Stark shift of chloroacetonitrile at 20 kV/cm

Treat chloroacetonitrile (SMILES N#CCCl) as a rigid rotor with principal axes a, b and c, ignoring nuclear spin. Its calculated dipole (B3LYP/def2-SVPD) is 1.85 D along the a axis and 2.7 D along the b axis. With no angular momentum about the field, a state is a function of the field's direction n = (x, y, z) in the frame (a, b, c). In GHz, with its rounded rotational constants, a coupling of 0.5034 per D·kV/cm and L = −i n×∇ on the unit sphere,

H = 25.1 L_x² + 3.1 L_y² + 2.8 L_z² − 18.6x − 27.2y.

Bound its lowest eigenvalue E, and how well 20 kV/cm orients the dipole. All claims are about this model, not about experiment.

Bounds, including derived ones and any figure marked "at least", are rounded outwards (lower ones down, upper ones up), and the field term's minimum is rounded down. Gaps and percentages come from the printed bounds.

The field term alone gives E ≥ −32.9515. To use the kinetic energy, take Barta's bound E ≥ min Hψ/ψ with ψ = exp(k·n). The linear part of this local energy is (5.9k_x − 18.6)x + (27.9k_y − 27.2)y, when k_z = 0, and the rest is −25.1(n×k)_x² − 3.1(n×k)_y² − 2.8(n×k)_z². Cancelling the linear part, with k ≈ (3.15, 0.975, 0), proves E ≥ −54.7, worse than before. The better choice k = (0.9, 0.6, 0) has

Hψ/ψ ≈ −13.29x − 10.46y − 1.008x² + 3.024xy − 2.268y² − 11.547z².

Add 11.55(x² + y² + z² − 1), which is zero, and complete the squares:

10.54(x + 0.1434y − 0.6303)² + 9.065(y − 0.4718)² + 0.003z² − 17.756.

Done in exact fractions, this gives E ≥ −17.76.

From above, k = (1.4, 0.77, 0) has |⟨n⟩| = coth 2|k| − 1/(2|k|) = 0.690424, with |k| = 1.59778, and energy (0.690424/1.59778)(2.95·1.4² + 13.95·0.77² − 18.6·1.4 − 27.2·0.77). Hence E ≤ −14.22.

For a convergent ladder, keep the spherical harmonics up to J, and within the rest replace the field term by its minimum, about −32.9515. That lowers H and leaves only shell J + 1 coupled; higher shells lie above 2.8(J + 2)(J + 3) − 32.9515. At J = 0 the coupled levels solve E = −18.6²/[3(−27.05 − E)] − 27.2²/[3(−5.05 − E)], the rest of shell 1 lies at −4.75, and the bound is the least of all these.

J | lower | Ritz (upper) | gap/|E| | time
0 | −33 | 0 | 229% | 7 ms
1 | −21.1 | −12.4 | 60% | 7 ms
2 | −14.53 | −14.26 | 1.9% | 7 ms
3 | −14.4097 | −14.4022 | 0.052% | 7 ms
4 | −14.40694 | −14.40679 | 0.0010% | 8 ms
5 | −14.406892 | −14.406889 | 2.1×10⁻⁵% | 10 ms
6 | −14.406892 | −14.406891 | 6.9×10⁻⁶% | 10 ms

So the exponentials miss E by 23% from below and 1.3% from above, and the ladder passes them at J = 2 and J = 2. Second-order perturbation theory, −(18.6²/5.9 + 27.2²/27.9)/3 = −28.4, is too low by at least 13. Harmonic libration about the field, with quanta 13.58 and 34.53, gives half their sum less 32.9515, or −8.9, too high by at least 5.5. Taken alone, the dipole along a gives [−9.6688, −9.6687] and the dipole along b gives [−7.6846, −7.6845]; their sum is too low by at least 2.9.

E is concave in the field, and its slope against the relative field is −√(18.6² + 27.2²)⟨cos⟩, for the angle between dipole and field. At 19.8 and 20.2 kV/cm it is at least −14.20181 and −14.61256, against at most −14.40689 midway. So (−14.20181 + 14.40689)/0.01 ≤ √(18.6² + 27.2²)⟨cos⟩ ≤ (−14.40689 + 14.61256)/0.01, and for chloroacetonitrile ⟨cos⟩ lies in [0.6223, 0.6242]. The last Ritz state has ⟨n⟩ = (0.596, 0.348, 0), uncertified, for a dipole along (0.564, 0.825, 0). The next eigenvalue of this H, 5.9 above E without a field, lies in [0.1660415, 0.1660421] by the last row's matrices, which is 14.5729 to 14.5730 above it.

Gaps and ratios use the printed bounds unless stated. Intermediate decimals and uncertified values are each rounded from full precision. The comparisons with E use the table's best bounds, which are tighter than the worked exponentials'.